Ground-state bootstrap of a double well coupled to two harmonic modes

On the whole of ℝ³, with ħ = 1, H = p_x² + 0.5p_y² + 0.5p_z² + V and
  V = 0.25(x² − 1)² + 0.1x + (y − x²/4)² + 0.5(z − x²/4)².
Bound the ground energy E₀ on both sides.

Bounds, including derived ones, are rounded outwards (lower ones down, upper ones up). Widths, growth factors and percentages come from the printed numbers, and keep two significant digits.

Expanded, V = 0.34375x⁴ − 0.5x²y − 0.25x²z − 0.5x² + y² + 0.5z² + 0.1x + 0.25. The partial derivatives of V are
  V_x = 1.375x³ − xy − 0.5xz − x + 0.1
  V_y = −0.5x² + 2y
  V_z = −0.25x² + z
Stationarity, ⟨[H, O]⟩ = 0, gives
  O = xp_x: ⟨p_x²⟩ = (55⟨x⁴⟩ − 40⟨x²y⟩ − 20⟨x²z⟩ − 40⟨x²⟩ + 4⟨x⟩)/80
  O = yp_y: ⟨p_y²⟩ = −0.5⟨x²y⟩ + 2⟨y²⟩
  O = zp_z: ⟨p_z²⟩ = −0.25⟨x²z⟩ + ⟨z²⟩
  O = p_x: 1.375⟨x³⟩ − ⟨xy⟩ − 0.5⟨xz⟩ − ⟨x⟩ + 0.1 = 0
  O = p_y: −0.5⟨x²⟩ + 2⟨y⟩ = 0
So E₀ = ⟨ε⟩, with ε = 1.03125x⁴ − 1.25x²y − 0.625x²z − x² + 2y² + z² + 0.15x + 0.25.

Every state has ⟨O†O⟩ ≥ 0, and the ground state also has ⟨O†[H, O]⟩ ≥ 0, as O cannot lower its energy. For O = ∂_x + W, with a polynomial W, these are ⟨P⟩ ≥ 0 and ⟨N⟩ ≥ 0, where
  P = 0.5xV_x + W² − W_x, N = ½V_xx − 2WV_x + W_x² + 0.5W_y² + 0.5W_z², and likewise in the other variables, with their own ⟨p²⟩ from above as the first term of P.

From below:
  O = ∂_x + 0.06 + 0.38x + 0.01y + 0.01z − 0.04x²: P₁ = 0.6891x⁴ − 0.0304x³ − 0.5008x²y − 0.2508x²z − 0.3604x² + 0.0076xy + 0.0076xz + 0.0001y² + 0.0002yz + 0.0001z² + 0.1756x + 0.0012y + 0.0012z − 0.3764
  O = ∂_y − 0.01x + 1.4y − 0.35x²: P₂ = 0.1225x⁴ + 0.007x³ − 1.48x²y + 0.0001x² − 0.028xy + 3.96y² − 1.4
  O = ∂_z − 0.01x + 0.98z − 0.24x²: P₃ = 0.0576x⁴ + 0.0048x³ − 0.7204x²z + 0.0001x² − 0.0196xz + 1.9604z² − 0.98
  ε − P₁ − 0.5P₂ − 0.5P₃ = 0.2521x⁴ + 0.0245x³ − 0.0092x²y − 0.014x²z − 0.6397x² + 0.0064xy + 0.0022xz + 0.0199y² − 0.0002yz + 0.0197z² − 0.0256x − 0.0012y − 0.0012z + 1.8164
This equals 1.37 + vᵀGv, where the positive pivots of G's Gaussian elimination show that it is a sum of squares:
  v = (z, y, x², x, 1), G = [0.0197, −0.0001, −0.007, 0.0011, −0.0006; −0.0001, 0.0199, −0.0046, 0.0032, −0.0006; −0.007, −0.0046, 0.2521, 0.01225, −0.323; 0.0011, 0.0032, 0.01225, 0.0063, −0.0128; −0.0006, −0.0006, −0.323, −0.0128, 0.4464], pivots ≈ 0.020, 0.020, 0.25, 0.0050, 0.021
Hence E₀ ≥ 1.37.

From above:
  O = ∂_x + 1.7x: N₄ = −4.675x⁴ + 3.4x²y + 1.7x²z + 5.4625x² − 0.34x − 0.5y − 0.25z + 2.39
  O = ∂_y + 1.4y: N₅ = 1.4x²y − 5.6y² + 1.98
  O = ∂_z + z: N₆ = 0.5x²z − 2z² + 1
  −ε − 0.24N₄ − 0.365N₅ − 0.51N₆ + 0.042V_x + 0.01V_y + 0.011V_z = 0.09075x⁴ + 0.05775x³ − 0.077x²y − 0.038x²z − 0.31875x² − 0.042xy − 0.021xz + 0.044y² + 0.02z² − 0.1104x + 0.14y + 0.071z − 2.0521
This equals −2.38 + vᵀGv:
  v = (z, y, x², x, 1), G = [0.02, 0, −0.019, −0.0105, 0.0355; 0, 0.044, −0.0385, −0.021, 0.07; −0.019, −0.0385, 0.09075, 0.028875, −0.17; −0.0105, −0.021, 0.028875, 0.02125, −0.0552; 0.0355, 0.07, −0.17, −0.0552, 0.3279], pivots ≈ 0.020, 0.044, 0.039, 0.0057, 0.0084
Hence E₀ ≤ 2.38.

Give weight 1 to x and weight 2 to y, z and each momentum. Both conditions, for all O up to a total weight, and stationarity, for products of two such O, form a semidefinite program in the moments. Its least and greatest ⟨H⟩ bound E₀, and its duals are checked exactly. The width between the bounds is relative to the zero-point energy, E₀ − min V ≈ 1.95.

constraints | free moments | lower | upper | width | seconds
⟨V⟩ with position moments only | 13 | −0.1024 | none | — | 0.01
weight 2, without ⟨O†[H, O]⟩ ≥ 0 | 9 | 1.42 | none | — | 0.02
weight 2 (8 operators) | 10 | 1.42 | 2.30 | 0.45 | 0.04
weight 3 (14 operators) | 28 | 1.8373 | 1.938 | 0.052 | 0.09
weight 4 (35 operators) | 60 | 1.846451 | 1.846496 | 2.3×10⁻⁵ | 0.9
weight 5 (56 operators) | 136 | 1.84646801 | 1.84646811 | 5.1×10⁻⁸ | 5

Trial states give E₀ ≤ 1.865 (Hartree product) and E₀ ≤ 1.84646807 (24 oscillator states a variable). The bootstrap's upper bound passes the first at weight 4.

With constraints left out at weight 4, each bound's distance from the opposite end of the best interval, [1.84646801, 1.84646807], grows by the factor in brackets:

restriction | lower | upper
momenta appear in no product | 1.831 (×910) | 2.26 (×15000)
no O above weight 2 mixes variables | 1.833 (×790) | 1.890 (×1600)
⟨O†O⟩ only without momenta | 1.747 (×5800) | 1.869 (×810)
⟨O†[H, O]⟩ ≥ 0 only to weight 3, stationarity kept | 1.8441 (×140) | 1.937 (×3200)
⟨O†O⟩ only to weight 3 | 1.84567 (×47) | 1.8488 (×83)

The same constraints bound other means. The further columns are uncertified.

mean of | certified at weight 4 | a loose optimum at weight 2, without ⟨O†[H, O]⟩ ≥ 0 | Hartree product state
x | [−0.10557, −0.10543] | −0.031 | −0.098
y | [0.18048, 0.18051] | 0.32 | 0.17
z | [0.18048, 0.18051] | 0.32 | 0.17
x² | [0.72195, 0.72204] | 1.30 | 0.70
y² | [0.39536, 0.39537] | 0.46 | 0.38
z² | [0.53939, 0.53940] | 0.61 | 0.53
xy | [−0.03131, −0.03129] | −0.023 | −0.017
yz | [0.04041, 0.04042] | 0.11 | 0.031
xz | [−0.02918, −0.02915] | −0.021 | −0.017

The variance of z is at least 0.506, so the dipole sum rule makes its polarizability at least 4 × 0.506² ≥ 1.024. A Gaussian with variances 0.61, 0.35 and 0.5, centred at (−0.08, 0.16, 0.16), gives E₀ ≤ 1.9071, above the best upper bound by 3.1% of the zero-point energy. The harmonic approximation min V + ½Σω, with min V ≈ −0.102 and ω ≈ 0.92, 1.27, 2.60, gives 2.293, which is provably too high.